Delsarte–Yudin bounds for 70 axes on ℝP² with the Gaussian core exp(−20r²)

N = 70 undirected axes in ℝ³ act as classical particles. Two at an angle θ have the distance r = sin θ. The energy E sums exp(−20r²) over all 2415 pairs, and E₀ is its minimum.

Bounds are rounded outwards (lower ones down, upper ones up). Gaps come from the printed bounds, and shares of the gap are rounded so that they add up.

With t = cos²θ, a pair has f(t) = exp(20t − 20). The zonal polynomials of ℝP² are P₁ = (3t − 1)/2, P₂ = (35t² − 30t + 3)/8, P₃ = (231t³ − 315t² + 105t − 5)/16, P₄ = (6435t⁴ − 12012t³ + 6930t² − 1260t + 35)/128, P₅ = (46189t⁵ − 109395t⁴ + 90090t³ − 30030t² + 3465t − 63)/256, P₆ = (676039t⁶ − 1939938t⁵ + 2078505t⁴ − 1021020t³ + 225225t² − 18018t + 231)/1024, … By the addition theorem, each structure factor S_k = 1 + (1/35) Σ_pairs P_k(t) is a sum of squares. For h = Σ c_k P_k,
E = 2450 c₀ − 35 h(1) + Σ_pairs (f − h) + 35 Σ_(k≥1) c_k S_k,
so E₀ ≥ 2450 c₀ − 35 h(1) if h ≤ f and c₁, c₂, … ≥ 0.

Where should h touch f? The uniform moments are ⟨t^j⟩ = 1/3, 1/5, 1/7, 1/9, 1/11, 1/13, 1/15, 1/17, 1/19, … If S₁ to S_m vanished, a particle's 69 partners would have Σ t^j = 70⟨t^j⟩ − 1 = 67/3, 13, 9, 61/9, 59/11, 57/13, 11/3, 53/17, 51/19, … up to j = m. Rule m, the Gauss or Radau quadrature for these sums, puts w partners at each root t of a polynomial. As f's derivatives are nonnegative, its Hermite interpolant there is an h ≤ f. Each has c_k ≥ 0, and proves E₀ ≥ 35 Σ w f. The last column is the rule's own 1 + Σ w P_(m+1)(t), which no real configuration can make negative. The table skips some m, and its entries are calculated from the unrounded t and w.
m | polynomial | t (w) | f(t) | lower bound | S_(m+1)
1 | 207t − 67 | 0.324 (69) | 1.335×10⁻⁶ | 0.003 | −25
2 | t(67t − 39) | 0 (30.63), 0.582 (38.37) | 2.061×10⁻⁹, 0.0002345 | 0.3 | −21
3 | 112t² − 93t + 9 | 0.112 (44.91), 0.719 (24.09) | 1.930×10⁻⁸, 0.003590 | 3.0 | −18
4 | t(27t² − 29t + 6) | 0 (19.56), 0.280 (32.92), 0.794 (16.52) | 2.061×10⁻⁹, 5.548×10⁻⁷, 0.01634 | 9.4 | −15
5 | 363t³ − 477t² + 153t − 7 | 0.055 (32.1), 0.420 (24.79), 0.839 (12.11) | 6.153×10⁻⁹, 9.203×10⁻⁶, 0.04008 | 16.9 | −13
7 | 3861t⁴ − 6864t³ + 3762t² − 648t + 17 | 0.032 (24.67), 0.261 (21.37), 0.601 (15.29), 0.884 (7.67) | 3.890×10⁻⁹, 3.803×10⁻⁷, 0.0003445, 0.09788 | 26.45 | −8.9
8 | t(41327t⁴ − 82368t³ + 54054t² − 12936t + 819) | 0 (11.11), 0.097 (21.05), 0.349 (17.66), 0.653 (12.54), 0.894 (6.63) | 2.061×10⁻⁹, 1.442×10⁻⁸, 2.217×10⁻⁶, 0.0009707, 0.1192 | 28.098 | −6.2
9 | 230945t⁵ − 503217t⁴ + 378378t³ − 114114t² + 11781t − 189 | 0.019 (19.41), 0.166 (17.83), 0.412 (14.84), 0.683 (10.79), 0.898 (6.13) | 3.044×10⁻⁹, 5.699×10⁻⁸, 7.884×10⁻⁶, 0.001759, 0.1304 | 28.643 | −2.2
10 | t(264537t⁵ − 600457t⁴ + 481338t³ − 162162t² + 21021t − 693) | 0 (7.64), 0.049 (15.77), 0.200 (15.58), 0.433 (13.65), 0.690 (10.32), 0.899 (6.04) | 2.061×10⁻⁹, 5.480×10⁻⁹, 1.121×10⁻⁷, 1.181×10⁻⁵, 0.002013, 0.1325 | 28.710 | 6.9
At m = 11, the rule has a root outside (0, 1). Rule 10 has S₁₂ = 7.8, S₁₃ = −8.6, S₁₄ = 3.6, S₁₅ = −1.4, S₁₆ = 1.3.

For an explicit h of degree 5, round the nodes to 0.05, 0.05, 0.4, 0.4, 0.85, 0.85 (doubled where h is tangent). Calculated unrounded and shown to 4 decimals (or to one digit where that would give 0), f's divided differences are
order 0: 6×10⁻⁹, 6×10⁻⁹, 6×10⁻⁶, 6×10⁻⁶, 0.0498, 0.0498
order 1: 1×10⁻⁷, 2×10⁻⁵, 0.0001, 0.1106, 0.9957
order 2: 5×10⁻⁵, 0.0003, 0.2456, 1.9669
order 3: 0.0007, 0.3066, 3.8253
order 4: 0.3823, 4.3984
order 5: 5.0201
h = 6×10⁻⁹ + (1×10⁻⁷)(t − 0.05) + (5×10⁻⁵)(t − 0.05)² + 0.0007(t − 0.05)²(t − 0.4) + 0.3823(t − 0.05)²(t − 0.4)² + 5.0201(t − 0.05)²(t − 0.4)²(t − 0.85)
= −0.0016 + 0.072t − 1.0327t² + 4.7143t³ − 8.4028t⁴ + 5.0201t⁵
= 0.0121 + 0.063 P₁ + 0.0979 P₂ + 0.0992 P₃ + 0.0694 P₄ + 0.0278 P₅.
Here f − h = (t − 0.05)²(t − 0.4)²(t − 0.85)² f⁽⁶⁾(ξ)/720 ≥ 0, h(1) = 0.369 and E₀ ≥ 16.

Rule 10 violates S₁₃ ≥ 0. Linear programs go further, with h ≤ f proved in interval arithmetic.
degree | k > 10 held at S_k ≈ 0 | nearest shells t (w) with w ≥ 0.01, uncertified | lower bound | next S_k ≤ −0.002 (k ≤ 30) | seconds
13 | 13 | 0.441 (12.87), 0.691 (10.18), 0.899 (6.02) | 28.718 | S₁₄ = −6.9 | 0.05
14 | 13, 14 | 0.468 (9.57), 0.694 (9.88), 0.899 (5.99) | 28.728 | S₁₅ = −5.6 | 0.06
15 | 13, 14, 15 | 0.536 (4.51), 0.699 (9.23), 0.899 (5.97) | 28.737 | S₁₆ = −4.4 | 0.06
16 | 13, 14, 15, 16 | 0.6 (4.05), 0.707 (7.91), 0.9 (5.94) | 28.744 | S₁₇ = −3.0 | 0.06
30 | 13, 14, 15, 16, 17, 18, 21, 24, 25, 26, 27, 28 | 0.642 (5.54), 0.719 (5.67), 0.9 (5.91) | 28.748 | – | 0.1

The best of 1000 numerical descents has, numerically, the point group Ci, 70 inequivalent sites and the Delaunay coordinations 5 (×7), 6 (×62), 7 (×1), with t from 3×10⁻⁷ to 0.921. Its verified energy gives 28.748 ≤ E₀ ≤ 28.927. Relative to the upper bound, the gap is 100% at degree 1, 99% at 2, 90% at 3, 68% at 4, 42% at 5, 8.6% at 7, 2.9% at 8, 0.98% at 9, 0.75% at 10, 0.72% at 13, 0.69% at 14, 0.66% at 15, 0.63% at 16 and 0.62% at 30.

Of the remaining gap of 0.179, Σ (f − h) supplies 17.0% (all shares are uncertified, and from unrounded values). Here the trial's pairs are assigned to the relaxed optimum's nearest shell in t, for the first 7 of 12:
r | partners, relaxed | partners, trial | share of gap
0.317 | 5.91 | 5.91 | 15.5%
0.530 | 5.67 | 5.74 | 1.5%
0.599 | 5.54 | 5.23 | under 0.1%
0.704 | 0.32 | 2.03 | under 0.1%
0.755 | 10.6 | 8.31 | under 0.1%
0.819 | 4.44 | 5.29 | under 0.1%
0.885 | 2.90 | 4.43 | under 0.1%
The S_k supply 83.0%, with 21.4% from those that the next table leaves out. Forbidding P_k at degree 30 adds the last column to the relative gap. A 0 means zero within the solvers' tolerance.
k | c_k | relaxed S_k | trial S_k | share of gap | loss
1 | 0.112 | 0 | 6.6×10⁻⁵ | 0.1% | 99%
2 | 0.167 | 0 | 0.00033 | 1.1% | 99%
8 | 0.0178 | 0 | 0.023 | 8.0% | 6.5%
9 | 0.00632 | 0 | 0.12 | 15.5% | 1.9%
10 | 0.00141 | 0 | 1.3 | 34.9% | 0.0054%
11 | 0 | 9.2 | 6.5 | 0% | 0
12 | 0 | 0.052 | 0.82 | 0% | 0
13 | 0.000284 | 0 | 0.35 | 2.0% | 0.060%

No slack term can exceed the gap, so a ground state has S₁ ≤ 0.179/(35c₁) ≤ 0.046.